Second-order bounds on the occupation of 9b₂ in barrelene

Barrelene, C₈H₈, has the SMILES C1=CC2C=CC1C=C2, whose order numbers its heavy atoms. The conformer taken has these (x, y, z) in Å and their images under x → −x and y → −y: C1 (1.23, 0.67, −0.71), C3 (0, −1.27, 0), C7 (0, 0.67, 1.42), H on C1 (1.99, 1.30, −1.15), H on C3 (0, −2.36, 0), H on C7 (0, 1.30, 2.30). Ĥ is the Coulomb Hamiltonian of 2 electrons (54 more are frozen) in 21 orbitals: 6b₁² of Hartree–Fock (RHF) in 6-31G, and the 20 virtual combinations closest to the STO-3G space. Its rounded integrals define a finite-basis problem, not the continuum one. Energies are in Eh, with totals counted from E(RHF) = −307.392 Eh. The lowest Fock levels are 6b₁ −0.295, 9b₂ 0.261, 4a₂ 0.261, 5a₂ 0.338 and 12a₁ 0.526 (46% on H). Percentages are uncertified weights of orbitals on atoms (all H together) and, below, of vectors in excitations i → a of the RHF determinant (only the largest are listed).

ψ is the lowest of 72 ¹A₁ states (in C₂v), and A is the occupation of 9b₂, the number of electrons in that orbital. Operators are projected on these states. Enclose ⟨A⟩ in ψ with a width quadratic in the error of the trial states φ: Ritz vectors in the Hartree–Fock determinant's Krylov spaces. A sharp floor under the second level may be used. Bounds are rounded outwards. Widths are taken from the printed bounds; other table entries, intermediate steps and diagnostics use unrounded values.

As exceptions, shares of the width and ratios quoted in the text come from the printed numbers. The bound s on the sine of φ's angle to ψ is rounded up.

The one-electron matrix of A has the rounded eigenvalues 0 (×20), 1. Filling the unrounded ones from either end with 1 pair gives A₋ = 0 ≤ A ≤ A₊ = 2. The second ¹A₁ level (30% 6b₁² → 9b₂²), rounded down, is β = 0.560. A verified Cholesky factorization of Ĥ − β plus a rank-one term proves that only ψ lies below it (this step needs the whole matrix, and is not timed below). Let E and a be the means in φ, r = (Ĥ − E)φ, σ = ‖r‖ and f = (A − a)φ. By Temple and Eckart, the sine of φ's angle to ψ is at most s = σ/√(σ² + (β − E)²).

For x ⊥ φ, subtracting [Ĥ, |x⟩⟨φ| − |φ⟩⟨x|] from A leaves ⟨A⟩ unchanged since ψ is an eigenstate (the hypervirial theorem). In φ, the mean becomes a′ = a − 2⟨r, x⟩ and the spread ρ = ‖f − Kx‖, where K is Ĥ − E projected off φ. Splitting ψ along and across φ then puts ⟨A⟩ between a′ ∓ 2sρ + s²(A∓ − a′ ∓ 2σ‖x‖), and solving Kx ≈ f removes the term linear in s.

Krylov 4 has E = −0.0092 and σ = 0.003171, so s = 0.003171/√(0.003171² + 0.5692²) ≈ 0.00558. It has a = 0.0053392, ‖f‖ = 0.1027 and ⟨r, f⟩ = −8.97×10⁻⁵. On f, K has mean 0.68684 and root mean square 0.71024, so the best multiple is x = (0.68684/0.71024²) f = 1.36 f, with ρ = 0.1027×√(1 − (0.68684/0.71024)²) ≈ 0.026. With x minimizing ρ among m vectors f, Kf, …:
m | ms | ρ | ‖x‖ | a′ | 2sρ | lower | upper
0 | – | 0.103 | 0 | 0.0053392 | 0.00114 | 0.0041 | 0.0066
1 | 0.2 | 0.0262 | 0.140 | 0.0055834 | 0.000291 | 0.00529 | 0.00594
2 | 0.5 | 0.00879 | 0.157 | 0.0056474 | 9.80×10⁻⁵ | 0.00554 | 0.00581
4 | 1 | 0.000821 | 0.160 | 0.0056673 | 9.14×10⁻⁶ | 0.005657 | 0.005739
8 | 2 | 1.06×10⁻⁵ | 0.160 | 0.0056644 | 1.18×10⁻⁷ | 0.005664 | 0.005727

At m = 8 the bounds are 0.0056644 − 1.18×10⁻⁷ − 3.10×10⁻⁵×(0.006 + 0.0010) and 0.0056644 + 1.18×10⁻⁷ + 3.10×10⁻⁵×(1.994 + 0.0010). The two terms in ρ are then 0.37% of the width, against 91% at m = 0. The last x is 96% 6b₁² → 9b₂², and its largest contributions to a′ − a are 0.00029 (6b₁² → 9b₂²) and 5.9×10⁻⁵ (6b₁² → 5a₂²).

Diagonalization gives 0.0056701, from which these errors are counted. Each row uses the first m within 15% of its best width, and the last column divides its width by 0.00567, the distance from RHF's 0 to the uncertified true 0.00567 (A₋ or A₊ marks a bound no better than that):
φ | dimension | σ | s | error of a | of the last a′ | width at m = 0 | m used | lower | upper | relative width
RHF | 1 | 0.0963 | 0.170 | −0.0057 | −0.0057 | 0.058 | 0 | A₋ | 0.058 | 10
Krylov 2 | 2 | 0.0324 | 0.0570 | −0.0020 | −0.00026 | 0.020 | 4 | 0.0052 | 0.0120 | 1.2
Krylov 4 | 4 | 0.00317 | 0.00558 | −0.00033 | −5.7×10⁻⁶ | 0.0025 | 8 | 0.005664 | 0.005727 | 0.011
Krylov 6 | 6 | 0.000451 | 0.000794 | −2.3×10⁻⁵ | −4.6×10⁻⁸ | 0.00035 | 8 | 0.0056700 | 0.0056714 | 0.00025

For RHF the commutator gains less than 15%. From Krylov 2 to Krylov 6, s falls 72-fold, the plain width 57-fold and the corrected one 4900-fold. The largest changes of occupation from RHF are 6b₁ −0.019, 9b₂ +0.006, 4a₂ +0.006 and 5a₂ +0.007 (uncertified).